He₂³⁺ at a bond length of 0.5 in a magnetic field of 6: a moment bootstrap for the energy, and which identities to add

An electron moves around two fixed nuclei on the z axis: A, of charge 2, at z = −0.25, and B, of charge 2, at z = 0.25. Its distances are a from A, b from B and ρ from the axis. A magnetic field of strength 6 is parallel to z. In the symmetric gauge, and with spin left out, it adds 6²/8 times the squared distance from the axis. E is the lowest level with angular momentum 0 about the z axis. In atomic units, without the constant Coulomb energy between A and B,
  H = −∇²/2 + V, with V = −2/a − 2/b + 9ρ²/2.
A large variational calculation gives E ≈ −5.02886 (computed), and the continuum starts at 3. The task is to prove a lower bound without a basis set.

Use the prolate spheroidal coordinates λ = 2(a + b) and μ = 2(a − b), and let p = λ² − μ², so that λ ≥ 1, −1 ≤ μ ≤ 1 and V = 9(1 − μ²)(λ² − 1)/32 − 16λ/p. The lowest state is unique and has no nodes, so it is a function of λ and μ that is even in μ. With Δ = ∇²,
  |∇λ|² = 16(λ² − 1)/p, |∇μ|² = 16(1 − μ²)/p, ∇λ·∇μ = 0, Δλ = 32λ/p, Δμ = −32μ/p.

Let ψ be the lowest state, ⟨X⟩ the mean of X with weight |ψ|², and g = ∇ ln ψ. For any function f, ⟨f(H − E)⟩ = 0, which after integrating by parts reads
  ⟨f|g|²/2 + f(V − E) − Δf/4⟩ = 0.
For any vector field Y, integrating by parts gives
  ⟨Y·g + div Y/2⟩ = 0,
where div(h∇v) = ∇h·∇v + hΔv. Here Y and ∇f must stay bounded near the charges, have no jumps, and grow at most like a power, so that no boundary term is left. The bootstrap keeps a few of these identities, forgets that they come from a wave function, and allows any probability distribution of the configuration and of g that satisfies them. The bound is the lowest energy of any allowed distribution. An identity that this distribution already satisfies can't improve it alone. One that it violates may not either, if other distributions tie with it. To prove a bound, add the identities with multipliers, so that f and Y become sums. Completing the square in g gives
  ⟨f(V − E) − Δf/4 + div Y/2 − |Y|²/(2f)⟩ ≤ 0, provided that f ≥ 0.
So if the function in these brackets is nowhere negative with E₀ in place of E, then (E − E₀)⟨f⟩ ≥ 0, and E ≥ E₀. “Proved” means that this was verified rigorously for all configurations by Bernstein subdivision. Proved bounds are rounded down, and the gaps and their percentages come from the bounds and E as printed. Limits are for ε → 0⁺, and a vanishing probability can still add to a mean that is large there. The distributions are rounded, so they meet even the kept identities only to within about 3% of their terms.

Each round scans a list of 26 simple identities for single additions, taking each f with its matching Y. It also looks for groups, by adding all the identities up to some degree and, if they gain, dropping the least useful in turn. It sets aside additions that gain too little, are numerically doubtful, or would bring more than 6 new identities or 17 in all. Of the rest it keeps the one with the largest estimate of ln(old gap/new gap)/(n + 1), even if another has a better bound. Here n is the number of identities added, and the gap is to the computed E. Any other additions shown are picked afterwards, and only if their bounds are worse and don't nearly tie. The tests on the distributions also come afterwards, and play no part in the choice.

Start with (1) and (2):
  (1) f = 1: ⟨|g|²⟩/2 + 9⟨(1 − μ²)(λ² − 1)⟩/32 − 16⟨λ/p⟩ − E = 0.
  (2) Y = ∇λ: ⟨∇λ·g⟩ + 16⟨λ/p⟩ = 0.
With f = 1 and Y = ∇λ, E ≥ −8 is proved, which leaves a gap of 3.0 to the computed E.
The allowed distribution with the lowest energy is about this one (computed), which no wave function has:
  probability 1 at λ = 3, μ = 1 (on the axis, 0.50 from B), with g = −∇λ
  probability 1.2ε at λ = 1 + ε, μ = 1 (at B), with g = −∇λ

Round 1. Some of the candidate identities, tested on this distribution with E = −8:
  (3) Y = μ²∇λ: ⟨μ²∇λ·g⟩ + 16⟨λμ²/p⟩ = 0.
    Here the left side is −16.0 + 15.6 ≈ −0.4.
  (4) Y = λμ∇μ: ⟨λμ∇μ·g⟩ + 8⟨λ/p⟩ − 24⟨λμ²/p⟩ = 0.
    Here the left side is 0 + 7.8 − 23.4 ≈ −15.6.
  (5) Y = μ∇μ: ⟨μ∇μ·g⟩ + 8⟨1/p⟩ − 24⟨μ²/p⟩ = 0.
    Here the left side is 0 + 5.8 − 17.4 ≈ −11.6.
  (6) f = λ²: ⟨λ²|g|²⟩/2 − 8⟨(λ² − 1)/p⟩ − 16⟨λ²/p⟩ − 16⟨λ³/p⟩ + 9⟨λ²(1 − μ²)(λ² − 1)⟩/32 − E⟨λ²⟩ = 0.
    Here the left side is 72.0 − 8.0 − 27.6 − 63.6 + 0 + 72.0 ≈ 44.8.
  (7) Y = λ²∇λ: ⟨λ²∇λ·g⟩ + 32⟨λ³/p⟩ − 16⟨λ/p⟩ = 0.
    Here the left side is −144 + 127 − 16 ≈ −33.
  (8) f = μ²: ⟨μ²|g|²⟩/2 − 8⟨(1 − μ²)/p⟩ + 16⟨μ²/p⟩ − 16⟨λμ²/p⟩ + 9⟨μ²(1 − μ²)(λ² − 1)⟩/32 − E⟨μ²⟩ = 0.
    Here the left side is 8.0 + 0 + 11.6 − 15.6 + 0 + 8.0 ≈ 12.0.
Adding identities to those kept so far would give (computed):
  (3): no gain (meaning under about 1% of what is left to gain)
  (4): E ≥ −5.59
  (5): E ≥ −5.75
  (6) and (7): no gain
  (3) and (8): E ≥ −5.71
Keep (4). With f = 1 and Y = 0.83∇λ − 0.18λμ∇μ, E ≥ −5.6 is proved, which leaves a gap of 0.57.
The allowed distribution with the lowest energy is about this one (computed), which no wave function has:
  probability 0.952 at λ = 1.71, μ = 0.62 (0.27 from B), with g = −0.83∇λ + 0.19∇μ
  probability 0.048 at λ = 701, μ = 1 (on the axis, 180 from B), with g = −0.83∇λ + 126∇μ

Round 2. Some of the candidate identities, tested on this distribution with E = −5.6:
  (5) as above.
    Here the left side is 0.43 + 3.00 − 3.46 ≈ −0.03.
  (9) f = λ: ⟨λ|g|²⟩/2 − 8⟨λ/p⟩ − 16⟨λ²/p⟩ + 9⟨λ(1 − μ²)(λ² − 1)⟩/32 − E⟨λ⟩ = 0.
    Here the left side is 192 − 5 − 18 + 0.5 + 198 ≈ 368.
  (6) as above.
    Here the left side is 130000 − 6 − 20 − 600 + 0.9 + 132000 ≈ 261000.
  (3) as above.
    Here the left side is −4.32 + 3.94 ≈ −0.38.
  (8) as above.
    Here the left side is 1.82 − 1.85 + 2.31 − 3.94 + 0.12 + 2.32 ≈ 0.78.
  (10) Y = λ∇λ: ⟨λ∇λ·g⟩ + 24⟨λ²/p⟩ − 8⟨1/p⟩ = 0.
    Here the left side is −463 + 27 − 3 ≈ −439.
Adding identities to those kept so far would give (computed):
  (3), (5), (6) and (9): E ≥ −5.27
  (3) and (8): E ≥ −5.55
  (9) and (10): no gain
  (3): no gain
Keep (3), (5), (6) and (9). Leaving one of them out would give, for example (computed):
  (5), (6) and (9) alone: E ≥ −5.51
  (3), (5) and (9) alone: no gain
With f = 1 − 0.12λ + 0.013λ² and Y = (0.755 − 0.25μ²)∇λ + (0.128λμ − 0.5μ)∇μ, E ≥ −5.28 is proved, which leaves a gap of 0.25.
The allowed distribution with the lowest energy is about this one (computed), which no wave function has:
  probability 0.46 at λ = 2.07, μ = 0 (in the midplane), with g = −0.935∇λ
  probability 0.3 at λ = 1.29, μ = 0.71 (0.15 from B), with g = −0.726∇λ + 0.274∇μ
  probability 0.24 at λ = 4.23, μ = 1 (on the axis, 0.81 from B), with g = −0.697∇λ − 0.057∇μ

Round 3. Some of the candidate identities, tested on this distribution with E = −5.28:
  (10) as above.
    Here the left side is −24.8 + 27.5 − 3.0 ≈ −0.3.
  (11) Y = μ⁴∇λ: ⟨μ⁴∇λ·g⟩ + 16⟨λμ⁴/p⟩ = 0.
    Here the left side is −3.18 + 2.32 ≈ −0.86.
  (12) Y = λμ⁴∇λ: ⟨λμ⁴∇λ·g⟩ + 24⟨λ²μ⁴/p⟩ − 8⟨μ⁴/p⟩ = 0.
    Here the left side is −12.0 + 8.7 − 0.6 ≈ −3.9.
  (7) as above.
    Here the left side is −73.8 + 82.6 − 9.9 ≈ −1.1.
  (13) Y = μ³∇μ: ⟨μ³∇μ·g⟩ + 24⟨μ²/p⟩ − 40⟨μ⁴/p⟩ = 0.
    Here the left side is 0.20 + 3.47 − 3.20 ≈ 0.47.
Adding identities to those kept so far would give (computed):
  (10): E ≥ −5.264
  (11): E ≥ −5.209
  (12): E ≥ −5.107
  (7): no gain
  (13): E ≥ −5.263
Keep (12). With f = 1 − 0.129λ + 0.009λ² and Y = (0.6976 − 0.13μ² − 0.034λμ⁴)∇λ + (0.028λμ − 0.33μ)∇μ, E ≥ −5.11 is proved, which leaves a gap of 0.081.
The allowed distribution with the lowest energy is about this one (computed), which no wave function has:
  probability 0.448 at λ = 1.6, μ = 0 (in the midplane), with g = −0.854∇λ
  probability 0.27 at λ = 3.18, μ = 0.61 (0.64 from B), with g = −0.932∇λ + 0.22∇μ
  probability 0.1 at λ = 1.27, μ = 0.54 (0.18 from B), with g = −0.771∇λ + 0.19∇μ
  probability 0.1 at λ = 1.44, μ = 1 (on the axis, 0.11 from B), with g = −0.623∇λ + 0.348∇μ
  probability 0.082 at λ = 4.3, μ = 1 (on the axis, 0.83 from B), with g = −0.689∇λ + 0.343∇μ

Round 4. Some of the candidate identities, tested on this distribution with E = −5.11:
  (14) f = λμ²: ⟨λμ²|g|²⟩/2 − 8⟨λ(1 − μ²)/p⟩ + 8⟨λμ²/p⟩ − 16⟨λ²μ²/p⟩ + 9⟨λμ²(1 − μ²)(λ² − 1)⟩/32 − E⟨λμ²⟩ = 0.
    Here the left side is 3.96 − 3.23 + 1.72 − 6.72 + 0.52 + 4.36 ≈ 0.61.
  (15) Y = λμ²∇λ: ⟨λμ²∇λ·g⟩ + 24⟨λ²μ²/p⟩ − 8⟨μ²/p⟩ = 0.
    Here the left side is −10.0 + 10.1 − 1.0 ≈ −0.9.
  (10) as above.
    Here the left side is −24.0 + 27.1 − 3.0 ≈ 0.1.
  (7) as above.
    Here the left side is −67.3 + 77.3 − 9.9 ≈ 0.1.
Adding identities to those kept so far would give (computed):
  (10): E ≥ −5.104
  (7): no gain
  (14) and (15): E ≥ −5.084
Keep (14) and (15). Leaving one of them out would give, for example (computed):
  (14) alone: E ≥ −5.100
  (15) alone: E ≥ −5.100
With f = 1 − 0.1356λ + 0.008λ² + 0.02λμ² and Y = (0.6627 − 0.016μ² − 0.02λμ² − 0.023λμ⁴)∇λ + (−0.18μ − 0.0418λμ)∇μ, E ≥ −5.087 is proved, which leaves a gap of 0.058.
The allowed distribution with the lowest energy is about this one (computed), which no wave function has:
  probability 0.585 at λ = 1.51, μ = 0.44 (0.27 from B), with g = −0.796∇λ + 0.13∇μ
  probability 0.24 at λ = 3.13, μ = 0.54 (0.65 from B), with g = −0.943∇λ + 0.25∇μ
  probability 0.1 at λ = 3.4, μ = 1 (on the axis, 0.60 from B), with g = −0.716∇λ + 0.461∇μ
  probability 0.054 at λ = 1.35, μ = 1 (on the axis, 0.088 from B), with g = −0.686∇λ + 0.275∇μ
  probability 0.021 at λ = 4.2, μ = 0 (in the midplane), with g = −1.16∇λ

Round 5. Some of the candidate identities, tested on this distribution with E = −5.087:
  (13) as above.
    Here the left side is 0.05 + 3.28 − 3.51 ≈ −0.18.
  (8) as above.
    Here the left side is 1.43 − 1.96 + 2.19 − 3.61 + 0.16 + 1.72 ≈ −0.07.
  (10) as above.
    Here the left side is −23.6 + 27.3 − 3.1 ≈ 0.6.
  (7) as above.
    Here the left side is −64.1 + 75.6 − 10.1 ≈ 1.4.
Adding identities to those kept so far would give (computed):
  (13): E ≥ −5.083
  (8): E ≥ −5.080
  (10): E ≥ −5.058
  (7): E ≥ −5.076
Keep (10). With f = 1 − 0.038λ + 0.002λ² + 0.03λμ² and Y = (0.67542 + 0.09λ + 0.064μ² − 0.057λμ² − 0.022λμ⁴)∇λ + (−0.0947μ − 0.1179λμ)∇μ, E ≥ −5.059 is proved, which leaves a gap of 0.030.
The allowed distribution with the lowest energy is about this one (computed), which no wave function has:
  probability 0.378 at λ = 2.62, μ = 0.6 (0.51 from B), with g = −0.926∇λ + 0.26∇μ
  probability 0.32 at λ = 1.53, μ = 0.69 (0.21 from B), with g = −0.82∇λ + 0.2∇μ
  probability 0.2 at λ = 1.24, μ = 0 (in the midplane), with g = −0.823∇λ
  probability 0.05 at λ = 3.7, μ = 0 (in the midplane), with g = −1.14∇λ
  probability 0.032 at λ = 5, μ = 1 (on the axis, 1.0 from B), with g = −0.787∇λ + 0.677∇μ
  probability 0.02 at λ = 1.2, μ = 1 (on the axis, 0.050 from B), with g = −0.758∇λ + 0.238∇μ

Round 6. Some of the candidate identities, tested on this distribution with E = −5.059:
  (16) f = μ⁴: ⟨μ⁴|g|²⟩/2 − 48⟨μ²(1 − μ²)/p⟩ + 32⟨μ⁴/p⟩ − 16⟨λμ⁴/p⟩ + 9⟨μ⁴(1 − μ²)(λ² − 1)⟩/32 − E⟨μ⁴⟩ = 0.
    Here the left side is 0.84 − 2.70 + 2.98 − 2.25 + 0.07 + 0.88 ≈ −0.18.
  (11) as above.
    Here the left side is −1.98 + 2.25 ≈ 0.27.
  (8) as above.
    Here the left side is 1.70 − 2.09 + 2.39 − 3.86 + 0.17 + 1.72 ≈ 0.03.
  (13) as above.
    Here the left side is 0.13 + 3.59 − 3.73 ≈ −0.01.
  (7) as above.
    Here the left side is −65.1 + 74.8 − 10.4 ≈ −0.7.
Adding identities to those kept so far would give (computed):
  (11) and (16): E ≥ −5.0445
  (8): no gain
  (13): no gain
  (7): E ≥ −5.0576
Keep (11) and (16). Leaving one of them out would give, for example (computed):
  (16) alone: E ≥ −5.0576
  (11) alone: E ≥ −5.0497
With f = 1 − 0.0134λ + 0.0002λ² − 0.002λμ² − 0.015μ⁴ and Y = (0.67782 + 0.11λ + 0.036μ² − 0.09λμ² + 0.067μ⁴ − 0.032λμ⁴)∇λ + (−0.0195μ − 0.2062λμ)∇μ, E ≥ −5.045 is proved, which leaves a gap of 0.016.
The allowed distribution with the lowest energy is about this one (computed), which no wave function has:
  probability 0.299 at λ = 1.42, μ = 0 (in the midplane), with g = −0.85∇λ
  probability 0.25 at λ = 1.35, μ = 0.78 (0.14 from B), with g = −0.803∇λ + 0.24∇μ
  probability 0.25 at λ = 3.06, μ = 0.41 (0.66 from B), with g = −1.01∇λ + 0.28∇μ
  probability 0.17 at λ = 2.63, μ = 0.84 (0.45 from B), with g = −0.855∇λ + 0.494∇μ
  probability 0.031 at λ = 3.9, μ = 1 (on the axis, 0.73 from B), with g = −0.791∇λ + 0.888∇μ

Round 7. Some of the candidate identities, tested on this distribution with E = −5.045:
  (7) as above.
    Here the left side is −63.8 + 74.8 − 10.4 ≈ 0.6.
  (17) f = λ³: ⟨λ³|g|²⟩/2 − 24⟨λ(λ² − 1)/p⟩ − 24⟨λ³/p⟩ − 16⟨λ⁴/p⟩ + 9⟨λ³(1 − μ²)(λ² − 1)⟩/32 − E⟨λ³⟩ = 0.
    Here the left side is 85.0 − 40.4 − 56.1 − 87.8 + 15.8 + 68.4 ≈ −15.1.
  (18) Y = λ³∇λ: ⟨λ³∇λ·g⟩ + 40⟨λ⁴/p⟩ − 24⟨λ²/p⟩ = 0.
    Here the left side is −180 + 219 − 28 ≈ 11.
  (13) as above.
    Here the left side is 0.19 + 3.63 − 3.71 ≈ 0.11.
  (8) as above.
    Here the left side is 1.70 − 2.08 + 2.42 − 3.88 + 0.15 + 1.74 ≈ 0.05.
Adding identities to those kept so far would give (computed):
  (7): no gain
  (13): E ≥ −5.0438
  (7), (17) and (18): E ≥ −5.0380
  (8): E ≥ −5.0440
Keep (7), (17) and (18). Leaving one of them out would give, for example (computed):
  (17) and (18) alone: E ≥ −5.0442
  (7) and (17) alone: E ≥ −5.0427
With f = 1 + 0.1544λ − 0.0469λ² + 0.00384λ³ − 0.011λμ² − 0.019μ⁴ and Y = (0.7459 + 0.22λ − 0.032λ² + 0.01μ² + 0.003λ³ − 0.107λμ² + 0.076μ⁴ − 0.038λμ⁴)∇λ + (−0.059μ − 0.22566λμ)∇μ, E ≥ −5.0384 is proved, which leaves a gap of 0.0095.

Round 8. Some of the candidate identities:
  (19) Y = λ²μ∇μ: ⟨λ²μ∇μ·g⟩ + 8⟨λ²/p⟩ − 24⟨λ²μ²/p⟩ = 0.
  (20) Y = λμ³∇μ: ⟨λμ³∇μ·g⟩ + 24⟨λμ²/p⟩ − 40⟨λμ⁴/p⟩ = 0.
Adding identities to those kept so far would give (computed):
  (19): E ≥ −5.0358
  (20): E ≥ −5.0371
  (8): E ≥ −5.0366
Keep (19). With f = 1 + 0.1677λ − 0.0577λ² + 0.0051λ³ + 0.001λμ² − 0.018μ⁴ and Y = (0.74677 + 0.22λ − 0.04λ² + 0.023μ² + 0.004λ³ − 0.091λμ² + 0.08μ⁴ − 0.0328λμ⁴)∇λ + (−0.1042μ − 0.12363λμ − 0.035λ²μ)∇μ, E ≥ −5.0361 is proved, which leaves a gap of 0.0072.

With 17 identities, the gap is 0.24% of the first one, and 0.090% of the binding energy.